Ising model on the maple-leaf lattice, with J₁, J₁′, J₁″, J₂′ and h

The infinite maple-leaf lattice consists of the integer points (x, y) with x + 3y not divisible by 7, with metric R² = x² + xy + y². Each site has a spin σ = ±1, and H = Σ J σᵢσⱼ − Σ h σᵢ, counting each pair once, with couplings labelled by symmetry class.

class | R² | example | pairs per site
1 | 1 | (1,0) to (2,0) | 1
1′ | 1 | (1,0) to (0,1) | 1
1″ | 1 | (0,1) to (1,1) | 1/2
2′ | 3 | (2,0) to (0,1) | 1

Bound the ground-state energy per site, E₀, for (J₁, J₁′, J₁″, J₂′, h) = (5, 3, −2, −2, 1), (6, 1, 1, 4, 1), (3, 2, 2, 1, 1), (3, 1, 1, 2, 3), (3, 1, 2, 1, 9) and (6, 4, 6, 6, 5).

With spatial averages M = ⟨σ⟩ and C = ⟨σᵢσⱼ⟩, the energy per site is E = J₁C₁ + J₁′C₁′ + (1/2)J₁″C₁″ + J₂′C₂′ − hM. An inequality that holds in every state of a small cluster can be averaged over all the cluster's symmetry images. That makes it a linear constraint on these moments in any configuration, periodic or not. Below, a, b, c, … are the values on a cluster's sites, in order, and brackets give the classes of their pairs. Each step adds a constraint that the last optimum violates, and minimizes E again. The steps were picked from a wider search, with the final certificate known.

For (5, 3, −2, −2, 1), E = −M + 5C₁ + 3C₁′ − C₁″ − 2C₂′. Term by term, E ≥ −12 at the moments (M, C₁, C₁′, C₁″, C₂′) = (1, −1, −1, 1, 1).
On the pair a (1,0), b (0,1) [in class 1′], L₁ = ⟨(1−a)(1−b)⟩ = 1 − 2M + C₁′ ≥ 0. It was −2 at the last optimum; now linear programming gives E ≥ −11 at (0, −1, −1, 1, 1).
On the equilateral triangle a (1,0), b (2,0), c (1,1) [all pairs in class 1], ⟨(a+b+c)²⟩ = 3 + 6C₁ ≥ 1, as the sum is odd, so L₂ = 1 + 3C₁ ≥ 0. It was −2; now E ≥ −23/3 at (0, −1/3, −1, 1, 1).
On (1,0), (2,0), (0,1) [ab in class 1; ac in 1′; bc in 2′], (a−b+c)² ≥ 1 gives L₃ = 1 − C₁ + C₁′ − C₂′ ≥ 0. It was −2/3; now E ≥ −19/3 at (0, −1/3, −1, 1, 1/3).
On (2,0), (0,1), (1,1) [ac in 1; bc in 1″; ab in 2′], (a−b+c)² ≥ 1 gives L₄ = 1 + C₁ − C₁″ − C₂′ ≥ 0. It was −2/3; now E ≥ −17/3 at (0, −1/3, −1, 1/3, 1/3).
The certificate is E + 17/3 = (1/2)L₁ + (5/3)L₂ + L₃ + L₄ + (3/2)(1 + C₁′), in which no term is negative. From above, a search of periodic cells suggests σ = −1 only where 2x − y ≡ 1, 2, 5, 6, 10, 11 mod 14 (12-site cell). Per cell 8 of 12, 12 of 12, 2 of 6 and 4 of 12 pairs are antiparallel, which matches the optimum, so E₀ = −17/3.
Relative to the ordering energy (a uniformly random configuration’s energy minus this one’s), 17/3, the gap went 112%, 94%, 35%, 12%, 0, and dropping one constraint reopens it to 18% (L₁), 59% (L₂), 12% (L₃) or 12% (L₄). For general couplings the multipliers are h/2 on L₁, (J₁ + J₁″ − J₂′)/3 on L₂, (J₁″ − 2J₂′)/2 on L₃, −J₁″/2 on L₄ and (2J₁′ − J₁″ + 2J₂′ − h)/2 on (1 + C₁′). Varying h alone, the proof holds for 0 ≤ h ≤ 4. Above 4 the structure is beaten by σ = −1 only where x − y ≡ 0 mod 3 (18-site cell), with moments (1/3, −1/3, −1/3, −1/3, 1).

For (6, 1, 1, 4, 1), E = −M + 6C₁ + C₁′ + (1/2)C₁″ + 4C₂′. With L₁ to L₄, E ≥ −15/2 at (0, −1/3, −1, −1, −1).
On the sites of L₃, (a+b+c)² ≥ 1 gives L₅ = 1 + C₁ + C₁′ + C₂′ ≥ 0. It was −4/3; now E ≥ −41/6 at (2/3, −1/3, 1/3, −1, −1).
On (2,0), (0,1) [in class 2′], L₆ = ⟨(1−a)(1−b)⟩ = 1 − 2M + C₂′ ≥ 0. It was −4/3; now E ≥ −37/6 at (0, −1/3, 1/3, −1, −1).
On the sites of L₄, (a+b+c)² ≥ 1 gives L₇ = 1 + C₁ + C₁″ + C₂′ ≥ 0. It was −4/3; now E ≥ −11/2 at (0, −1/3, 1/3, 1/3, −1).
The certificate is E + 11/2 = (3/2)L₂ + L₅ + (1/2)L₆ + (1/2)L₇ + 2(1 + C₂′). Take σ = −1 only where 2x − y ≡ 1, 3, 4, 6, 9, 12 mod 14 (12-site cell). Per cell 8 of 12, 4 of 12, 2 of 6 and 12 of 12 pairs are antiparallel, which matches the optimum, so E₀ = −11/2.
Relative to the ordering energy, 11/2, the gap went 36%, 24%, 12%, 0, and dropping one constraint reopens it to 55% (L₂), 24% (L₅), 12% (L₆) or 12% (L₇). For general couplings the multipliers are (2J₁ − 2J₁′ − J₁″)/6 on L₂, J₁′ on L₅, h/2 on L₆, J₁″/2 on L₇ and (2J₂′ − 2J₁′ − J₁″ − h)/2 on (1 + C₂′). Varying h alone, the proof holds for 0 ≤ h ≤ 5. Above 5 the structure is beaten by σ = −1 only where 2x − y ≡ 1, 3, 6, 9, 12, 15, 18, 20 mod 21 (18-site cell), with moments (1/9, −1/3, 1/9, 1/9, −7/9).

For (3, 2, 2, 1, 1), E = −M + 3C₁ + 2C₁′ + C₁″ + C₂′. With L₁ to L₇, E ≥ −11/3 at (0, −1/3, −1, −1, 1/3).
On (1,0), (0,1), (1,1) [ac in 1; ab in 1′; bc in 1″], (a+b+c)² ≥ 1 gives L₈ = 1 + C₁ + C₁′ + C₁″ ≥ 0. It was −4/3; now E ≥ −8/3 at (1/3, −1/3, −1/3, −1/3, −1/3).
On the rhombus a (1,0), b (2,0), c (0,1), d (1,1) [ab, ad, bd in 1; ac in 1′; cd in 1″; bc in 2′], ⟨(a+b+c+d−1)²⟩ = 5 − 8M + 6C₁ + 2C₁′ + 2C₁″ + 2C₂′ ≥ 1, so L₉ = 2 − 4M + 3C₁ + C₁′ + C₁″ + C₂′ ≥ 0. It was −4/3; now E ≥ −22/9 at (1/9, −1/3, −7/9, 1/9, 1/9).
The certificate is E + 22/9 = (1/6)L₁ + (5/18)L₂ + (5/6)L₅ + (5/6)L₈ + (1/6)L₉. Take σ = −1 only where 2x − y ≡ 1, 2, 6, 8, 12, 13, 17, 18 mod 21 (18-site cell). Per cell 12 of 18, 16 of 18, 4 of 9 and 8 of 18 pairs are antiparallel, which matches the optimum, so E₀ = −22/9.
Relative to the ordering energy, 22/9, the gap went 50%, 9.1%, 0, and dropping one constraint reopens it to 2.3% (L₁), 13% (L₂), 43% (L₅), 43% (L₈) or 9.1% (L₉). As M = 1/9 − (1/6)L₁ + (1/18)L₂ + (1/6)L₅ + (1/6)L₈ − (1/6)L₉, any configuration within ε of E₀ has 1/9 − ε ≤ M ≤ 1/9 + (1/5)ε.

For (3, 1, 1, 2, 3), E = −3M + 3C₁ + C₁′ + (1/2)C₁″ + 2C₂′. With L₁ to L₉, E ≥ −49/18 at (1/9, −1/3, 1/9, 1/9, −7/9).
The certificate is E + 49/18 = (7/18)L₂ + (2/3)L₅ + (5/6)L₆ + (1/6)L₇ + (1/3)L₉. Take σ = −1 only where 2x − y ≡ 1, 3, 6, 9, 12, 15, 18, 20 mod 21 (18-site cell). Per cell 12 of 18, 8 of 18, 4 of 9 and 16 of 18 pairs are antiparallel, which matches the optimum, so E₀ = −49/18.
Relative to the ordering energy, 49/18, dropping one constraint reopens the gap to 29% (L₂), 29% (L₅), 16% (L₆), 4.1% (L₇) or 16% (L₉). The simpler choice of σ = −1 only where 2x − y ≡ 1, 6 mod 7 (6-site cell) has moments (1/3, −1/3, −1/3, 1, −1/3), so the certificate's nonzero term is L₇ = 4/3, and it lies (1/6)·(4/3) = 2/9 above the lower bound.

For (3, 1, 2, 1, 9), E = −9M + 3C₁ + C₁′ + C₁″ + C₂′. With L₁ to L₉, E ≥ −7 at (1, 0, 1, 0, 1).
On (1,0), (2,0) [in class 1], L₁₀ = ⟨(1−a)(1−b)⟩ = 1 − 2M + C₁ ≥ 0. It was −1; now E ≥ −16/3 at (2/3, 1/3, 1/3, −1, 1/3).
On (0,1), (1,1) [in class 1″], L₁₁ = ⟨(1−a)(1−b)⟩ = 1 − 2M + C₁″ ≥ 0. It was −4/3; now E ≥ −9/2 at (1/2, 0, 0, 0, 0).
The certificate is E + 9/2 = (5/8)L₁ + (5/8)L₆ + (3/8)L₉ + (15/8)L₁₀ + (5/8)L₁₁. Take σ = −1 only at (0,−1), (2,−1), (0,1), (2,1), (0,3), (0,5), with periods (6,−2), (2,4) (24-site cell). Per cell 12 of 24, 12 of 24, 6 of 12 and 12 of 24 pairs are antiparallel, which matches the optimum, so E₀ = −9/2.
Relative to the ordering energy, 9/2, the gap went 56%, 19%, 0, and dropping one constraint reopens it to 11% (L₁), 19% (L₆), 11% (L₉), 24% (L₁₀) or 19% (L₁₁). The simpler choice of σ = −1 only where x − y ≡ 0 mod 3 (18-site cell) has moments (1/3, −1/3, −1/3, −1/3, 1), so the certificate's nonzero term is L₆ = 4/3, and it lies (5/8)·(4/3) = 5/6 above the lower bound.

For (6, 4, 6, 6, 5), E = −5M + 6C₁ + 4C₁′ + 3C₁″ + 6C₂′. With L₁ to L₁₁, E ≥ −38/5 at (1/5, 1/5, −3/5, −3/5, −3/5).
The certificate is E + 38/5 = (13/10)L₁ + (12/5)L₅ + (3/5)L₆ + (27/10)L₇ + (3/10)L₉. Take σ = −1 only at (0,−4), (2,−4), (0,−2), (2,−2), (4,−2), (−2,−1), (0,−1), (2,−1), (5,−1), (−8,0), (−4,0), (−2,0), (2,0), (4,0), (8,0), (−7,1), (−5,1), (−2,1), (0,1), (2,1), (5,1), (6,1), (8,1), (−4,2), (−2,2), (0,2), (2,2), (3,2), (5,2), (−5,3), (6,3), (8,3), (−2,4), (0,4), (1,4), (3,4), (−2,5), (−1,6), (1,6), (2,6), (−2,7), (−1,7), with periods (12,−4), (4,8) (96-site cell). Per cell 40 of 96, 76 of 96, 38 of 48 and 76 of 96 pairs are antiparallel, and the moments are (1/8, 1/6, −7/12, −7/12, −7/12), so −38/5 ≤ E₀ ≤ −173/24. The gap, (13/10)·(1/6) + (3/5)·(1/6) + (3/10)·(1/4) = 47/120, comes from L₁ = 1/6, L₆ = 1/6 and L₉ = 1/4. The search did not close it.
Relative to the ordering energy, 173/24, the gap is 5.4%, and dropping one constraint widens it to 41% (L₅), 11% (L₆), 25% (L₇) or 11% (L₉). Dropping just L₁ costs nothing. The simpler choice of σ = −1 only where 2x − y ≡ 1, 3, 6, 10, 12, 16, 18, 22, 25, 27 mod 28 (24-site cell) has moments (1/6, 0, −1/3, −1/3, −2/3), so the certificate's nonzero term is L₁ = 1/3, and it lies (13/10)·(1/3) = 13/30 above the lower bound.

The searches whose results were kept took 0.4 s.